Glauber dynamics of a lattice gas on the square lattice with diagonals

Every site of the square lattice with diagonals (each site has 4 axial bonds and 4 diagonal bonds) has a particle (●) or none (○). A configuration's weight has a factor 3/2 per bond with both ends occupied and 1/4 per particle. At rate 1 each site is redrawn given the rest. Bound the generator's least nonzero decay rate Δ, for all large periodic systems whose sides are multiples of 6 cells.

All bounds and ranges are rounded outwards (lower limits down, upper ones up). The percentage width comes from the printed bounds.

Dobrushin's bound. A one-site difference between two coupled copies heals at rate 1. It spreads to a neighbour no faster than its influence, the total variation by which it changes that neighbour's law. So Δ ≥ 1 − Σ influence. Throughout, outside neighbours are treated as independent, even if shared or adjacent, which only adds cases. A site's law, as one neighbour (the partner) changes, with one row for each value of its odds:
other neighbours | odds ●:○ without the partner | P(●) if the partner is ●, ○ | influence (decimals rounded up)
axial bond:
axial ●●●, diagonal ●●●● | 2187:512 | 6561/7585, 2187/2699 | 0.0547
axial ●●●, diagonal ●●●○ | 729:256 | 2187/2699, 729/985 | 0.0702
axial ●●●, diagonal ●●○○ | 243:128 | 729/985, 243/371 | 0.0852
axial ●●●, diagonal ●○○○ | 81:64 | 243/371, 81/145 | 0.0964
axial ●●●, diagonal ○○○○ | 27:32 | 81/145, 27/59 | 864/8555
axial ●●○, diagonal ○○○○ | 9:16 | 27/59, 9/25 | 144/1475
axial ●○○, diagonal ○○○○ | 3:8 | 9/25, 3/11 | 24/275
axial ○○○, diagonal ○○○○ | 1:4 | 3/11, 1/5 | 4/55
diagonal bond:
axial ●●●●, diagonal ●●● | 2187:512 | 6561/7585, 2187/2699 | 0.0547
axial ●●●●, diagonal ●●○ | 729:256 | 2187/2699, 729/985 | 0.0702
axial ●●●●, diagonal ●○○ | 243:128 | 729/985, 243/371 | 0.0852
axial ●●●●, diagonal ○○○ | 81:64 | 243/371, 81/145 | 0.0964
axial ●●●○, diagonal ○○○ | 27:32 | 81/145, 27/59 | 864/8555
axial ●●○○, diagonal ○○○ | 9:16 | 27/59, 9/25 | 144/1475
axial ●○○○, diagonal ○○○ | 3:8 | 9/25, 3/11 | 24/275
axial ○○○○, diagonal ○○○ | 1:4 | 3/11, 1/5 | 4/55
With the largest influences rounded up, 1 − (4·0.101 + 4·0.101) gives Δ ≥ 0.192.

Pairs. Minus the generator is a sum H of projectors hₓ = 1 − (conditional average over site x), which commute unless adjacent, so H² ≥ H + Σ{h,h′} over bonds. Also {h,h′} ≥ −c(h + h′), with c the two sites' maximal correlation given the rest. The largest distinct values:
bond | their odds without each other | joint weights | c²
axial | 27:32, 27:32 | [[2187,1728], [1728,2048]] | 1492992²/(3915·3776·3915·3776) = 0.0102
diagonal | 27:32, 27:32 | [[2187,1728], [1728,2048]] | 1492992²/(3915·3776·3915·3776) = 0.0102
So the largest c on each bond equals the largest influence, and this gains nothing on Dobrushin.

The coefficient of h may depend on the other sites, which h leaves alone. An exact check shows {h,h′} + ah + a′h′ ≥ 0 with these a, listed by the site's odds without its partner, for partner ●, ○:
axial bond: 2187:512 → 0.095, 0.026; 729:256 → 0.105, 0.038; 243:128 → 0.114, 0.051; 81:64 → 0.121, 0.066; 27:32 → 0.124, 0.079; 9:16 → 0.122, 0.089; 3:8 → 0.114, 0.094; 1:4 → 0.102, 0.095
diagonal bond: 2187:512 → 0.095, 0.026; 729:256 → 0.105, 0.038; 243:128 → 0.114, 0.051; 81:64 → 0.121, 0.066; 27:32 → 0.124, 0.079; 9:16 → 0.122, 0.089; 3:8 → 0.114, 0.094; 1:4 → 0.102, 0.095
Over its bonds, a site's a add up, for example, to 0.051 + 3·0.121 + 2·0.051 + 2·0.121 = 0.758 amid axial ●●●○, diagonal ●●○○; 2·0.051 + 2·0.121 + 0.051 + 3·0.121 = 0.758 amid axial ●●○○, diagonal ●●●○; 2·0.066 + 2·0.124 + 2·0.066 + 2·0.124 = 0.76 amid axial ●●○○, diagonal ●●○○; 0.066 + 3·0.124 + 3·0.066 + 0.124 = 0.76 amid axial ●●●○, diagonal ●○○○; 4·0.124 + 4·0.066 = 0.76 amid axial ●●●●, diagonal ○○○○; 3·0.066 + 0.124 + 0.066 + 3·0.124 = 0.76 amid axial ●○○○, diagonal ●●●○; 4·0.066 + 4·0.124 = 0.76 amid axial ○○○○, diagonal ●●●●; 4·0.089 + 2·0.089 + 2·0.114 = 0.762 amid axial ○○○○, diagonal ●●○○. The largest possible sum is 0.762, so Δ ≥ 0.238.

Clusters. A semidefinite program shares the products in H² among the bonds and the connected sets of k sites, so that each set's Σb{h,h′} + Σah is ≥ 0 for every boundary. Then Δ ≥ 1 − Σa, summed over the sets that contain a site.
k | shapes | boundary cases | Δ ≥ (each a constant) | Δ ≥ (each a depends on the neighbours) | unknowns in the latter | seconds
2 | 2 | 72 | 0.192 | 0.243 | 32 | 0.09
3 | 4 | 1220 | 0.205 | 0.258 | 224 | 3
Without the positive products of non-neighbours, k = 3 gives 0.256.

Upper bound. Δ ≤ ⟨H²⟩/⟨H⟩ for any test function. Take Σεₓuₓ, with u = 1, 0 on ●, ○ and ε of one sign. With dₓ = hₓuₓ, the ratio is 1 + 2Σ_bonds Re(ε*ε′)⟨dd′⟩/Σ_sites |ε|²⟨d²⟩. Each average lies between its extremes over all boundary conditions of a surrounding patch:
patch | ⟨d²⟩ | ⟨dd′⟩ axial | ⟨dd′⟩ diagonal | Δ ≤
14 sites (0.1 s) | 0.175 to 0.225 | −0.0211 to −0.0135 | −0.021 to −0.0133 | 0.524
20 sites (2 s) | 0.183 to 0.223 | −0.0207 to −0.0144 | −0.0207 to −0.0141 | 0.489
Per cell, the last is 1 + (−4·0.0144 − 4·0.0141)/(0.223). So 0.258 ≤ Δ ≤ 0.489, a width of 47% of the upper bound.